Bounds on ground-state correlations in the Hubbard model on the ladder with unequal legs at n = 1

Spin-½ electrons move on an infinite one-dimensional lattice with sites A and B in each cell. Each cell's bonds, with the far end's cell offset in brackets, are of three types:
  α (one leg): A–A(1), with t = 1
  β (the other leg): B–B(1), with t = 0.8
  γ (rungs): A–B, with t = 0.25
Each site has three bonds.

  H = −Σ_bonds t T_ij + Σ_sites (U/2) q_i²,

with T_ij = Σ_σ (c†_iσ c_jσ + h.c.) and q_i = n_i − 1. Here U = 8. There is n = 1 electron per site, and e is the ground-state energy per site. What can be proved about ⟨q(B0)²⟩ and ⟨S(A0)·S(A1)⟩, with S_i the spin at i, and about other local means, in any ground state averaged over the translations and point symmetries of H? Sites are named by position, so B1 is site B of cell 1.

Bounds and proved ranges are rounded outwards (lower ends down, upper ends up). Percentages and ratios come from the printed numbers.

Averaging also over spin rotations and the particle–hole symmetry changes none of the means bounded here. The state's expectation values (moments) have the given density, and obey four more kinds of constraint. Minimizing and maximizing a mean over all symmetric moments that do so is a semidefinite program, whose dual certifies the range.

Positivity: ⟨O†O⟩ ≥ 0 for every O on one bond, and for all linear combinations of the following. Operators are taken from windows: those of radius 0 to 2, counted in bonds, around the sites B0 B1 hold 2, 6 and 10 sites. The largest supplies c_i; b_i. That of radius 1 supplies S_i; {n_i, n_i²}; c_i c_i; c†_i c_j; c_i c_j; q_i c_j; S_i c_j; c†_i c_j c_j; S_i S_j; S_i c_l; q_i c_l; S_i b_j. Here a pair i, j is a bond; l is two bonds from i; b_iσ = (2n_i,−σ − 1)c_iσ. Adjoints and all spin components are included. Positivity is also imposed for all O on the sites A0 B0 A1 B1. These involve 738 moments and give e ≥ −0.3216.

Energy: a ground state lies below every trial state. Uncorrelated sites, filled at random so as to minimize just the on-site terms, have energy 0. A Hartree–Fock state in a doubled cell (local spins up to 0.48, hardly any net spin) gives e ≤ −0.2093. Matrix-product states of bond dimension 16, 40 and 100 give e ≤ −0.2606, −0.2722 and −0.2741. So the moments' energy is held below −0.2741.

Stationarity: ⟨[H, O]⟩ = 0 for every number-conserving O. A search among O of low degree gave 21 independent equations with no new moments, raising the bound to −0.3215. Of four simple examples, the three most violated without stationarity follow. We write P_ij = c†_i↑ c†_i↓ c_j↓ c_j↑ + h.c., X_ij = Σ_σ (c†_iσ c_jσ + h.c.)(n_i,−σ − ½), Y_ij = Σ_σ (c†_iσ c_jσ + h.c.)(n_i,−σ − n_j,−σ)², S_ij = ½ c†_i σ c_j + h.c. (σ being the Pauli matrices) and R_kij = c†_k↑ c†_k↓ (c_i↓ c_j↑ + c_j↓ c_i↑) + h.c.
O = Σ_σ (n_i,−σ − ½) c†_iσ c_jσ − h.c., with i = B2, j = B1, gives after merging equivalent terms
  −0.8 + 1.6⟨q(B1)²⟩ + 0.25⟨X(B2,A1)⟩ − 0.8⟨q(B1) q(B2)⟩ + 3.2⟨S(B1)·S(B2)⟩ + 1.6⟨P(B1,B2)⟩ + 4⟨Y(B1,B2)⟩ + 0.8⟨X(B0,B2)⟩ − 0.125⟨q(B2) T(B1,A2)⟩ + 0.5⟨S(B2)·S(B1,A2)⟩ + 0.25⟨R(B2,B1,A2)⟩ − 0.4⟨q(B2) T(B1,B3)⟩ + 1.6⟨S(B2)·S(B1,B3)⟩ + 0.8⟨R(B2,B1,B3)⟩ = 0.
From the best trial state's unrounded means these terms are about −0.80, 0.08, 0.002, 0.02, −1.31, 0.04, 1.97, 0.02, 0.001, −0.0007, 0.002, 0.02, −0.08 and 0.04, which cancel to two decimals. Without stationarity, the moments found at the lowest and highest ⟨q(B0)²⟩ make it −1.52 and 1.39.
O = Σ_σ (n_i,−σ − ½) c†_iσ c_jσ − h.c., with i = B0, j = A0, gives after merging equivalent terms
  −0.25 + 0.5⟨q(B0)²⟩ − 0.25⟨q(A0) q(B0)⟩ + ⟨S(A0)·S(B0)⟩ + 0.5⟨P(A0,B0)⟩ + 4⟨Y(A0,B0)⟩ + 2⟨X(B1,A0)⟩ − 0.8⟨q(B0) T(A0,B1)⟩ + 3.2⟨S(B0)·S(A0,B1)⟩ + 1.6⟨R(B0,A0,B1)⟩ = 0.
From the best trial state's unrounded means these terms are about −0.250, 0.025, 0.0002, −0.068, 0.0005, 0.258, 0.019, 0.007, −0.005 and 0.013, which cancel to three decimals. Without stationarity, the moments found at the lowest and highest ⟨q(B0)²⟩ make it −0.12 and 0.11.
O = Σ_σ (n_i,−σ − ½) c†_iσ c_jσ − h.c., with i = A0, j = B0, gives after merging equivalent terms
  −0.25 + 0.5⟨q(A0)²⟩ − 0.25⟨q(A0) q(B0)⟩ + ⟨S(A0)·S(B0)⟩ + 0.5⟨P(A0,B0)⟩ + 4⟨Y(A0,B0)⟩ + 1.6⟨X(A0,B1)⟩ − ⟨q(A0) T(B0,A1)⟩ + 4⟨S(A0)·S(B0,A1)⟩ + 2⟨R(A0,B0,A1)⟩ = 0.
From the best trial state's unrounded means these terms are about −0.25, 0.04, 0.0002, −0.07, 0.0005, 0.26, 0.01, 0.01, −0.02 and 0.02, which cancel to two decimals. Without stationarity, the moments found at the lowest and highest ⟨q(B0)²⟩ make it −0.10 and 0.05.

Stability: the state is a ground state of H − μN for some chemical potential μ, so ⟨O†[H − μN, O]⟩ ≥ 0. This is imposed for linear combinations of one-site operators from the window of radius 1. Particle–hole symmetry allows μ = 0, so they may add or remove particles. For Hermitian O it is the sum rule ⟨[O, [H, O]]⟩ ≥ 0:
  O = q(B0) gives 0.25⟨T(A0,B0)⟩ + 1.6⟨T(B0,B1)⟩ ≥ 0.

The table has the proved ranges as constraints are added, and then as some are weakened again.
constraints | ⟨q(B0)²⟩ | ⟨S(A0)·S(A1)⟩ | seconds
single bonds and energy | 0.000 to 0.543 | −0.750 to 0.250 | <0.1
positivity and energy | 0.007 to 0.145 | −0.666 to −0.211 | 3
+ stationarity | 0.030 to 0.106 | −0.605 to −0.234 | 3
+ stability | 0.030 to 0.100 | −0.605 to −0.234 | 3
all four, with the mean-field ceiling −0.2093 | 0.002 to 0.105 | −0.619 to 0.007 | 3
no energy ceiling | 0.000 to 0.106 | −0.619 to 0.250 | 3
no energy ceiling and no stability | 0.000 to 1.000 | −0.620 to 0.250 | 2
For ⟨q(B0)²⟩, stationarity narrows the range by 45%, and stability then narrows it by 7.9%. With no ceiling it is 1.5 times as wide, and there stability cuts 89% of the range. For ⟨S(A0)·S(A1)⟩, stationarity narrows the range by 18%. With no ceiling it is 2.3 times as wide.

With all constraints, the proved ranges are these, beside uncertified values.
mean | bonds apart | proved range | best trial state | mean field
⟨q(B0)²⟩ | 0 | 0.030 to 0.100 | 0.050 | 0.040
⟨q(A0)²⟩ | 0 | 0.042 to 0.152 | 0.074 | 0.061
⟨T(A0,A1)⟩ | 1 | 0.472 to 0.910 | 0.617 | 0.483
⟨T(B0,B1)⟩ | 1 | 0.315 to 0.671 | 0.512 | 0.390
⟨T(A0,B0)⟩ | 1 | −0.074 to 0.236 | 0.070 | 0.113
⟨S(A0)·S(A1)⟩ | 1 | −0.605 to −0.234 | −0.397 | −0.241
⟨S(A0)·S(B0)⟩ | 1 | −0.446 to 0.223 | −0.068 | −0.226
⟨S(B0)·S(B1)⟩ | 1 | −0.471 to −0.145 | −0.410 | −0.244
⟨S(A0)·S(B1)⟩ | 2 | −0.356 to 0.225 | 0.062 | 0.225
⟨S(B0)·S(B2)⟩ | 2 | −0.467 to 0.239 | 0.164 | 0.230
⟨q(A0) q(B0)⟩ | 1 | −0.032 to 0.030 | −0.001 | −0.002
⟨q(B0) q(B1)⟩ | 1 | −0.045 to −0.005 | −0.024 | −0.019
⟨q(A0) q(A1)⟩ | 1 | −0.084 to −0.002 | −0.034 | −0.029
⟨q(A0) q(B1)⟩ | 2 | −0.027 to 0.027 | −0.0001 | −0.00008
⟨P(A0,A1)⟩ | 1 | 0.008 to 0.079 | 0.034 | 0.029
⟨P(B0,B1)⟩ | 1 | 0.006 to 0.042 | 0.024 | 0.019

The sign of the spin correlation is antiferromagnetic for ⟨S(A0)·S(A1)⟩ and ⟨S(B0)·S(B1)⟩, and left open for ⟨S(A0)·S(B0)⟩, ⟨S(A0)·S(B1)⟩ and ⟨S(B0)·S(B2)⟩. The energy itself is known to 17% of the 0.2741 gained over the uncorrelated sites: −0.3215 ≤ e ≤ −0.2741.